Counting the levels of a cored logarithmic potential

In the continuum in three dimensions, H = −∇² + V(r) (ħ = 1, mass ½), with V(r) = 50 ln(1 + r²). For E = 90, 70 and 50, limit the number N(ℓ) of levels below E with angular momentum ℓ, and the total Σ(2ℓ + 1)N(ℓ).

Limits and their constants are rounded outwards to the digits shown (lower ones down, upper ones up), before being turned into whole counts. The tables' limits and the percentages come from the printed numbers.

In t = ln r, N(ℓ) counts the levels of −d²/dt² − q below −λ², where λ = ℓ + ½ and q = r²(E − V). At E = 90, q = 90r² − 50r² ln(1 + r²), which peaks at r ≈ 1.4 and vanishes at 2.25. As q ≤ 70.21 ≤ 8.5², only ℓ ≤ 7 can count (Hardy). Each nodal interval needs its own share of ∫q₊^p dt, where q₊ = max(q, 0) (Bargmann for p = 1, otherwise Glaser–Martin–Grosse–Thirring):
∫q₊ dt ≈ 81.241, times 1/2, gives N ≤ 40.63/λ
∫q₊² dt ≈ 3900.3, times 3/16, gives N ≤ 731.4/λ³
∫q₊⁴ dt ≈ 1.3395×10⁷, times 945/8192, gives N ≤ 1546000/λ⁷
∫√q₊ dt ≈ 14.725, times 2/π, gives N ≤ 9.38, as V is monotonic (Calogero–Cohn)
Solvable wells in t, with y ∝ r^b, give both limits. Morse's c + A(2y − y²) has ⌈(√A − √(λ² − c))/|b| − ½⌉ levels. Pöschl and Teller's c + Ay/(1 + y)² has ⌈(√(A + b²/4) − 2√(λ² − c))/b − ½⌉ levels. A negative count means none. Interval arithmetic proves:
(a) Aimed at ℓ = 5, y = (r/1.4)^(3/2) allows q ≥ −13.14 + 81(2y − y²), so N ≥ ⌈5.500 − 2√(λ² + 13.14)/3⌉.
(b) Aimed at ℓ = 0, y = (r/1.5)² allows q ≥ 68(2y − y²), so N ≥ ⌈3.623 − λ/2⌉.
(c) Aimed at ℓ = 5, y = (r/1.3)⁴ allows q ≤ 16.86 + 248y/(1 + y)², so N ≤ ⌈3.469 − √(λ² − 16.86)/2⌉ for λ² > 16.86.
(d) Aimed at ℓ = 0, y = (r/1.1)^(5/2) allows q ≤ 0.1 + 340y/(1 + y)², so N ≤ ⌈6.893 − 4√(λ² − 0.1)/5⌉.
The table has the three integral limits that depend on λ, which are to be rounded down, and the lettered ones, which are to be rounded up. Then come the range that all the limits prove, Calogero and Cohn's included, and the true N from a validated node count.
ℓ | p=1 | p=2 | p=4 | (a) | (b) | (c) | (d) | proved | N
0 | 81.3 | 5860 | 198000000 | 3.06 | 3.37 | none | 6.59 | 4–7 | 4
1 | 27.1 | 217 | 90500 | 2.88 | 2.87 | none | 5.72 | 3–6 | 4
2 | 16.3 | 46.9 | 2540 | 2.56 | 2.37 | none | 4.91 | 3–5 | 3
3 | 11.7 | 17.1 | 241 | 2.14 | 1.87 | none | 4.11 | 3–5 | 3
4 | 9.03 | 8.03 | 41.4 | 1.64 | 1.37 | 2.55 | 3.31 | 2–3 | 2
5 | 7.39 | 4.40 | 10.2 | 1.10 | 0.87 | 1.64 | 2.51 | 2 | 2
6 | 6.26 | 2.67 | 3.16 | 0.53 | 0.37 | 0.95 | 1.70 | 1 | 1
7 | 5.42 | 1.74 | 1.16 | −0.06 | −0.13 | 0.34 | 0.90 | 0–1 | 1
The total, 120, is bracketed by 4 + 9 + 15 + 21 + 18 + 22 + 13 = 102 and 7 + 18 + 25 + 35 + 27 + 22 + 13 + 15 = 162. For ℓ ≤ 7, Bargmann alone allows 630, and all the integrals 301. Numerically, as λ rises from ½, N drops at λ ≈ 2.30, 4.13, 5.88 and 7.56. These have Σλ ≈ 19.87 and Σλ³ ≈ 718.0, which are 49% and 98% of their Lieb–Thirring limits, 40.63 and 731.4.

At E = 70, q = 70r² − 50r² ln(1 + r²), which peaks at r ≈ 1.1 and vanishes at 1.75. As q ≤ 36.87 ≤ 6.5², only ℓ ≤ 5 can count. The integrals are about 41.380, 1038.5, 980670 and 10.417, so N ≤ 20.70/λ, 194.8/λ³, 113200/λ⁷ and 6.64.
(a) Aimed at ℓ = 4, y = (r/1.1)^(3/2) allows q ≥ −9.59 + 45(2y − y²), so N ≥ ⌈3.972 − 2√(λ² + 9.59)/3⌉.
(b) Aimed at ℓ = 0, y = (r/1.1)² allows q ≥ 36(2y − y²), so N ≥ ⌈2.500 − λ/2⌉.
(c) Aimed at ℓ = 4, y = (r/1.1)⁴ allows q ≤ 12.47 + 100y/(1 + y)², so N ≤ ⌈2.050 − √(λ² − 12.47)/2⌉ for λ² > 12.47.
(d) Aimed at ℓ = 0, y = (r/0.97)^(5/2) allows q ≤ 0.16 + 160y/(1 + y)², so N ≤ ⌈4.585 − 4√(λ² − 0.16)/5⌉.
ℓ | p=1 | p=2 | p=4 | (a) | (b) | (c) | (d) | proved | N
0 | 41.4 | 1560 | 14500000 | 1.88 | 2.25 | none | 4.35 | 3–5 | 3
1 | 13.8 | 57.8 | 6630 | 1.67 | 1.75 | none | 3.43 | 2–4 | 3
2 | 8.28 | 12.5 | 186 | 1.31 | 1.25 | none | 2.62 | 2–3 | 2
3 | 5.92 | 4.55 | 17.6 | 0.85 | 0.75 | none | 1.81 | 1–2 | 1
4 | 4.60 | 2.14 | 3.03 | 0.33 | 0.25 | 0.66 | 0.9993 | 1 | 1
5 | 3.77 | 1.18 | 0.75 | −0.24 | −0.25 | −0.05 | 0.20 | 0 | 0
The total, 38, is bracketed by 3 + 6 + 10 + 7 + 9 = 35 and 5 + 12 + 15 + 14 + 9 = 55.

At E = 50, q = 50r²(1 − ln(1 + r²)), which peaks at r ≈ 0.87 and vanishes at 1.31. As q ≤ 16.52 ≤ 4.5², only ℓ ≤ 3 can count. The integrals are about 17.957, 200.88, 37971 and 6.8020, so N ≤ 8.979/λ, 37.67/λ³, 4381/λ⁷ and 4.34.
(a) Aimed at ℓ = 2, y = (r/0.87)^(3/2) allows q ≥ −6.52 + 23(2y − y²), so N ≥ ⌈2.697 − 2√(λ² + 6.52)/3⌉.
(b) Aimed at ℓ = 0, y = (r/0.87)² allows q ≥ 16(2y − y²), so N ≥ ⌈1.500 − λ/2⌉.
(c) Aimed at ℓ = 2, y = (r/0.79)⁴ allows q ≤ 3.36 + 60y/(1 + y)², so N ≤ ⌈1.500 − √(λ² − 3.36)/2⌉ for λ² > 3.36.
(d) Aimed at ℓ = 0, y = (r/0.79)^(5/2) allows q ≤ 0.12 + 68y/(1 + y)², so N ≤ ⌈2.837 − 4√(λ² − 0.12)/5⌉.
ℓ | p=1 | p=2 | p=4 | (a) | (b) | (c) | (d) | proved | N
0 | 17.96 | 302 | 561000 | 0.96 | 1.25 | none | 2.55 | 2–3 | 2
1 | 5.99 | 11.2 | 257 | 0.72 | 0.75 | none | 1.67 | 1–2 | 1
2 | 3.60 | 2.42 | 7.18 | 0.31 | 0.25 | 0.65 | 0.86 | 1 | 1
3 | 2.57 | 0.88 | 0.69 | −0.20 | −0.25 | 0.01 | 0.06 | 0 | 0
The total, 10, is bracketed by 2 + 3 + 5 = 10 and 3 + 6 + 5 = 14.

Where the rounded working above lands on a short decimal, the bound is taken one unit further out, to allow for the digits not shown.